Be³⁺ in a hemisphere with a Robin wall: Temple and Lehmann bounds

In atomic units, H = −½∇² − 4/r acts in the 3D continuum region r < 2, z > 0, with ∂ψ/∂r = −0.25ψ at r = 2 and ψ = 0 on the flat part of the boundary. Enclose E, the lowest level with the angular factor cos θ. Levels are counted within that sector.

Bounds, including intermediate ones, are rounded outwards (lower ones down, upper ones up). Gaps and percentages come from the printed numbers.

If E < ρ ≤ E₂, the second level, then (H − E)(H − ρ) ≥ 0. That gives Temple's E ≥ ⟨H⟩ − variance/(ρ − ⟨H⟩) whenever ⟨H⟩ < ρ. A polynomial with one node whose local energy Hψ/ψ is proved to exceed 0.01 shows that E₂ does too. Rounding down, take ρ = 0.

The angular factor is an eigenfunction of the angular Laplacian with eigenvalue −2. Put r = 2x and write the radial function as r f(x). On 0 < x < 1,
  Hf = [−x f″ − 4f′ − 16f]/(8x).
The measure is x⁴ dx, and f needs f′(1) = −(3/2)f(1). The first three basis functions are
  f₁ = 5 − 3x,  Hf₁ = −(17/2)/x + 6
  f₂ = 7x − 5x²,  Hf₂ = −(7/2)/x − 31/4 + 10x
  f₃ = 9x² − 7x³,  Hf₃ = −45/4 − (9/4)x + 14x²
i, j | ⟨fᵢ, fⱼ⟩ | ⟨fᵢ, Hfⱼ⟩ | ⟨Hfᵢ, Hfⱼ⟩
1, 1 | 9/7 | −101/40 | 347/60
1, 2 | 191/168 | −883/420 | 2321/480
2, 2 | 37/36 | −487/280 | 1151/280
1, 3 | 85/84 | −25/14 | 1991/480
2, 3 | 67/72 | −2945/2016 | 6101/1680
3, 3 | 47/55 | −673/560 | 3403/1008

Alone, f₁ has ⟨H⟩ = −707/360 ≈ −1.964 and variance 0.6413. Subtracting 0.6413/1.964 ≈ 0.327 gives E ≥ −2.291.
The 2×2 secular equation 815ε² + 1438ε − 799 = 0 has roots −2.2083 and 0.44394 (rounded up), so E ≤ −2.2083. Lehmann's vector, which maximizes the Temple bound, is near
  f = 3f₁ − f₂ = 15 − 16x + 5x²,
  Hf = −22/x + 103/4 − 10x,
with ⟨H⟩ = −2133/1040 ≈ −2.051 and variance 0.4923. Subtracting 0.4923/2.051 ≈ 0.240 gives E ≥ −2.291.
The 3×3 secular equation 8640ε³ − 33752ε² − 118736ε + 5159 = 0 has roots −2.2682, 0.042932 and 6.1319 (rounded up), so E ≤ −2.2682. Lehmann's vector is near
  f = 2f₂ − f₃ = 14x − 19x² + 7x³,
  Hf = −7/x − 17/4 + (89/4)x − 14x²,
with ⟨H⟩ = −128381/68936 ≈ −1.8623 and variance 0.7882. Subtracting 0.7882/1.862 ≈ 0.4233 gives E ≥ −2.286.

More polynomials close the gap, which is given relative to Δ = E₂ − E ≈ 2.30:
functions | Ritz upper | Temple with Ritz's vector | Lehmann lower | gap/Δ | seconds
1 | −1.96 | −2.30 | −2.30 | 0.15 | 0.001
2 | −2.208 | −2.430 | −2.289 | 0.035 | 0.002
3 | −2.268 | −2.339 | −2.285 | 0.0074 | 0.003
4 | −2.2766 | −2.2859 | −2.2831 | 0.0028 | 0.004
6 | −2.277278 | −2.277309 | −2.277304 | 1.1e-5 | 0.007
8 | −2.277279276 | −2.277279300 | −2.277279294 | 7.8e-9 | 0.01

At ρ = 0, raising the lower bound from −2.285 to −2.277279294 closes 45% of the 3-function gap.

The sector's lowest level of H + gr² is concave in g, with slope ⟨r²⟩. Local-energy bounds put it above −2.25915 at g = 0.01, above −2.29552 at g = −0.01 and below −2.27727 at g = 0. The two chords give 1.812 ≤ ⟨r²⟩ ≤ 1.825.